From density inequalities to an energy bound: Es¹¹⁺

The einsteinium ion Es¹¹⁺ has 88 electrons and a fixed nucleus, with H = Σᵢ(−½∇ᵢ² − 99/rᵢ) + W (continuum, nonrelativistic, atomic units), where W sums 1/rᵢⱼ over 3828 pairs. A state with density ρ has kinetic energy T ≥ K∫ρ^(5/3) with K = 2.235 (Lieb–Thirring, with Frank, Hundertmark, Jex and Nam's constant), and ⟨W⟩ ≥ D(ρ) − C∫ρ^(4/3) with C = 1.68 (Lieb–Oxford), where D is the Hartree energy. Use them to bound Es¹¹⁺'s lowest energy E.

Bounds are rounded outwards (lower ones down, upper ones up). Gaps and percentages come from the printed numbers.

The Hartree–Fock determinant [Xe] 4f¹⁴ 5d¹⁰ 5f⁸ 6s² ⁷F gives E ≤ −30512. It has T = 30513 against K∫ρ^(5/3) = 22727, and a repulsion 481 below its Hartree energy against the allowance C∫ρ^(4/3) = 1055 (ρ spherically averaged). So Lieb–Thirring gives away 7786, or 26% of T, and Lieb–Oxford 574.

Without W, Lieb–Thirring gives E ≥ −1.471 × 99² × 88^(1/3) ≥ −64128, where the exact shells give −99²(2/2 + 8/8 + 18/18 + 32/32 + 28/50) ≥ −44693. To keep W, use D(ρ) ≥ ∫Vρ − D(σ), which drops D(ρ − σ) ≥ 0. Here σ is a sum of Gaussians of charges q and radii a, with the potential V = Σq erf(r/a)/r. Then E ≥ 88μ − D(σ) + ∫min[Kρ^(5/3) − Cρ^(4/3) − (99/r − V + μ)ρ], minimized over ρ at each point. With (q, a) = (2, 0.0088), (11.4, 0.042), (32, 0.14), (41.5, 0.41) and μ = −11, E ≥ −46137. That is still 1444 below the bare shells.

Instead, apply Lieb–Thirring only to a share ε of T, just to tame the concave term, and keep the rest exact. As f(ρ) = εKρ^(5/3) − Cρ^(4/3) ≥ −C²ρ/(4εK), that costs about εT + 88C²/(4εK) = 30513ε + 27.8/ε, which suggests ε ≈ 0.030. The full bound is best at ε = 0.029, which leaves 88 electrons in h = −0.4855∇² − 99/r + V − C²/(0.116K), a shift of about 10.9. Then (q, a) = (1.2, 0.0086), (5, 0.033), (13.9, 0.088), (34.5, 0.23), (33.1, 0.67) gives D(σ) ≤ 11378.20 (the unrounded sum of self-energies near 66.8, 302, 876, 2065, 652 and cross terms near 199, 213, 203, 66.9, 834, 838, 278, 2197, 768, 1819) and, per electron, the lower bounds 1s² −4408.64, 2s² −784.91, 2p⁶ −760.56, 3s² −213.19, 3p⁶ −201.35, 3d¹⁰ −179.44, 4s² −67.48, 4p⁶ −61.95, 4d¹⁰ −51.67, 4f¹⁴ −37.33, 5s² −27.53, 5p⁶ −25.29, 5d¹⁰ −21.35, 6s² −17.35, 5f⁸ −16.66, so E ≥ −20513.60 − 11378.20 ≥ −31892.

A better line under f is a tangent to its convex envelope g, taken at the local value of σ: f(ρ) ≥ g(σ) + g′(σ)(ρ − σ). For ε = 0.044, g = f above ρ = (C/(2εK))³ = 623, where the determinant has about 24 electrons. Now h = −0.478∇² − 99/r + V + g′(σ), with (q, a) = (0.14, 0.0043), (1.2, 0.01), (5.2, 0.035), (14.1, 0.09), (33.9, 0.23), (33.1, 0.65). The tables give its terms at a few radii (adding V's parts as rounded), and then its filled levels beside the unscreened ones.

r | σ | V | g′(σ)
0.01 | 105000 | 14 + 101 + 163 + 176 + 166 + 57 = 677 | 259
0.03 | 14100 | 5 + 40 + 134 + 170 + 165 + 57 = 571 | 41.5
0.1 | 1450 | 1 + 12 + 52 + 125 + 156 + 57 = 403 | −4.36
0.3 | 109 | 0.5 + 4.0 + 17.3 + 47.0 + 105.6 + 53.6 = 228.0 | −7.18
1 | 2.03 | 0.1 + 1.2 + 5.2 + 14.1 + 33.9 + 32.1 = 86.6 | −7.18
3 | under 0.001 | 0.05 + 0.40 + 1.73 + 4.70 + 11.30 + 11.03 = 29.21 | −7.18

subshell | electrons | −99²/(1.912n²) | determinant's orbital energy | level ≥
1s | 2 | −5126 | −4333 | −4247.56
2s | 2 | −1282 | −775 | −762.24
2p | 6 | −1282 | −751 | −741.02
3s | 2 | −570 | −208 | −206.37
3p | 6 | −570 | −196 | −195.71
3d | 10 | −570 | −174 | −175.57
4s | 2 | −320 | −60.6 | −62.77
4p | 6 | −320 | −54.9 | −57.59
4d | 10 | −320 | −44.4 | −47.77
4f | 14 | −320 | −29.6 | −33.89
5s | 2 | −205 | −18.8 | −23.44
5p | 6 | −205 | −16.4 | −21.32
5d | 10 | −205 | −12.1 | −17.51
6s | 2 | −142 | −7.00 | −13.63
5f | 8 | −205 | −7.04 | −12.96

With D(σ) ≤ 11516.64 (the unrounded sum of self-energies near 1.82, 57.4, 308, 881, 1993, 672 and cross terms near 17.4, 23.3, 24.7, 23.3, 8.04, 193, 211, 199, 68.9, 857, 855, 298, 2184, 803, 1836) and ∫[σg′(σ) − g(σ)] ≤ 393.64, E ≥ −19712.50 − 11516.64 − 393.64 ≥ −31623. Other shares, with σ refitted, give:

ε | constant shift: E ≥ | tangent: E ≥ | gain
0.01 | −33118 | −33110 | 8
0.02 | −32039 | −31960 | 79
0.09 | −33316 | −31868 | 1448
0.2 | −37685 | −32797 | 4888

Evaluating each step in the determinant splits the gap (uncertified):

step | constant, ε = 0.029 | tangent, ε = 0.044
Lieb–Oxford | 574 | 574
Lieb–Thirring on εT | 226 | 343
replacing f by a line | 562 | 180
D(ρ − σ) | 2 | 3
the rest (orbital relaxation, mesh and rounding) | 16 | 11

The pointwise, constant and tangent bounds miss the determinant by 51%, 4.5% and 3.6% of its energy. In the last, Lieb–Oxford causes 52% of the gap. The bound −31623 closes 92% of the bare shells' gap. Onsager's smearing, which needs no share of T, gives the best bound, E ≥ −30979. The pointwise, constant and tangent bounds took 1, 3 and 14 seconds, but the constant one started from the σ of Onsager's bound, which took 12.